Stability against breakup of an exciton on a neutral double donor with hole mass 1 and electron mass 2

Five point charges move in continuous three-dimensional space, with H = Σ pᵢ²/2mᵢ + Σᵢ<ⱼ qᵢqⱼ/rᵢⱼ and ħ = 1. Particles 1 to 5 have charges +2, −1, −1, −1, +1 and masses ∞, 2, 2, 2, 1. E is the bottom of the spectrum. No exclusion principle is imposed, as if identical particles were bosons or all had different internal states. Labels such as 12 name groups of particles. Is there a bound state, and by how much?

All bounds are rounded outwards (lower ones down, upper ones up), with T and the required −V rounded up. Percentages come from the printed numbers and, except the first trial function's, are rounded down.

By the HVZ theorem the continuum starts at the lowest breakup into two fragments. A trial energy proves binding only against lower bounds on those. A fragment with no attraction counts as 0, and a pair with attraction −g/r and ν = 1/mᵢ + 1/mⱼ has −g²/(2ν). Triples are bounded below by a verified local energy (Barta) or by their pairs, and quadruples by a splitting into triples. Upper bounds come from Gaussians or from their own breakups. Rounded outwards:
12, 13, 14: g = 2, ν = 0.5, energy −4
25, 35, 45: g = 1, ν = 1.5, energy [−0.3334, −0.3333]
123, 124, 134: [−5.8236, −5.8074], at least 45% below its pair 12
125, 135, 145: [−4.0055, −4.0000], not shown to be below its pair 12
235, 245, 345: [−0.3545, −0.3526], at least 5.7% below its pair 25
1234: [−6.3475, −6.1023]
1235, 1245, 1345: [−5.8696, −5.8074]
2345: [−0.5087, −0.3526]

The breakups, up to symmetry, are:
fragments | their charges | energy
123 + 45 | 0, 0 | [−6.1570, −6.1407]
1234 + 5 | −1, +1 | [−6.3475, −6.1023]
1235 + 4 | +1, −1 | [−5.8696, −5.8074]
235 + 14 | −1, +1 | [−4.3545, −4.3526]
125 + 34 | +2, −2 | [−4.0055, −4.0000]
2345 + 1 | −2, +2 | [−0.5087, −0.3526]
234 + 15 | −3, +3 | 0
The threshold is in [−6.3475, −6.1407]. If the lowest breakup has oppositely charged fragments, their 1/r tail binds them. So it's enough to get below the breakups whose fragments aren't oppositely charged, which lie at or above −6.1570 (123 + 45).

A first trial function is exp(−Σ aᵢⱼrᵢⱼ²), with a₁₂ = a₁₃ = a₁₄ = 1.9, a₂₅ = a₃₅ = a₄₅ = 0.045 and the rest zero. Its kinetic energy is (3/2)Σaν ≈ (3/2)(3 × 1.9 × 0.5 + 3 × 0.045 × 1.5) ≈ 4.58. Each ⟨1/r⟩ is √(8/(πΩ)), where Ω is the pair's resistance in a network of conductances aᵢⱼ: Ω₁₂ = Ω₁₃ = Ω₁₄ = 0.5182, Ω₁₅ = 7.583, Ω₂₃ = Ω₂₄ = Ω₃₄ = 1.028, Ω₂₅ = Ω₃₅ = Ω₄₅ = 7.750. The potential energy is −6 × 2.217 + 2 × 0.5795 + 3 × 1.574 − 3 × 0.5732 ≈ −9.14. The total, about −4.56, is 28% short of −6.3475.

Sums of such Gaussians, symmetrized and with every aᵢⱼ locally optimized as a random search adds terms, under a growing cap on their widths, give in ball arithmetic the upper bounds U. Margins are relative, and rounded down.
Gaussians | U | margin below −6.3475 | below −6.1407 (no proof) | seconds
1 | −5.73 | −9.73% | −6.69% | 0.02
4 | −6.34 | −0.119% | 3.24% | 0.1
12 | −6.43 | 1.29% | 4.71% | 0.6
35 | −6.4655 | 1.85% | 5.28% | 1.7
100 | −6.4706 | 1.93% | 5.37% | 6.1
300 | −6.4712 | 1.94% | 5.38% | 41

U first passes −6.3475 with 12 Gaussians. The system is bound, by at least 0.123. A separate splitting of H into triples gives E ≥ −7.309, so the binding energy is at most 1.17.

In the last trial state (⟨1/r⟩ is rounded so as to raise the energy, and ⟨r⟩ is uncertified):
pairs | qᵢqⱼ | ⟨1/r⟩ | ⟨r⟩ | ⟨r⟩ of the pair alone
12, 13, 14 | −2 | 2.7682 | 0.628 | 0.375
15 | +2 | 0.63610 | 2.10 | –
23, 24, 34 | +1 | 1.4446 | 0.977 | –
25, 35, 45 | −1 | 0.64638 | 2.15 | 2.25
Its potential energy is thus V ≤ −12.942, and its kinetic energy is found to be T ≤ 4.1429/m₂ + 4.1429/m₃ + 4.1429/m₄ + 0.25697/m₅. For other masses the same state, best dilated, gives E ≤ −V²/(4T). That proves binding if it's below each breakup whose fragments don't have opposite charges, since a 1/r tail binds any that do. For a fragment of three or more, lighter particles keep the lower bound, and ones f times as heavy at worst multiply it by f. For example:
change | T | E ≤ | those breakups ≥ | verdict
m₂ × 0.5 | 8.5428 | −4.901 | −6.157 (123 + 45) | undecided
m₂ × 0.9 | 6.7015 | −6.248 | −6.157 (123 + 45) | bound
m₂ × 1.1 | 6.2831 | −6.664 | −6.740 (123 + 45) | undecided
m₂ × 2 | 5.4356 | −7.703 | −11.981 (123 + 45) | undecided
m₅ × 0.5 | 6.7283 | −6.223 | −6.024 (123 + 45) | bound
m₅ × 0.9 | 6.4999 | −6.442 | −6.134 (123 + 45) | bound
m₅ × 1.1 | 6.4480 | −6.494 | −6.179 (123 + 45) | bound
m₅ × 2 | 6.3429 | −6.601 | −6.324 (123 + 45) | bound
m₂, m₃ and m₄ × 0.5 | 12.686 | −3.300 | −6.074 (123 + 45) | undecided
m₂, m₃ and m₄ × 0.9 | 7.1619 | −5.846 | −6.146 (123 + 45) | undecided
m₂, m₃ and m₄ × 1.1 | 5.9064 | −7.089 | −6.750 (123 + 45) | bound
m₂, m₃ and m₄ × 2 | 3.3642 | −12.446 | −12.048 (123 + 45) | bound
At the original masses it's enough that −V ≥ 12.819 > √(4 × 6.4714 × 6.3475). The repulsions add up to at most 5.606 and can only raise thresholds, so they could all be 2.1% stronger.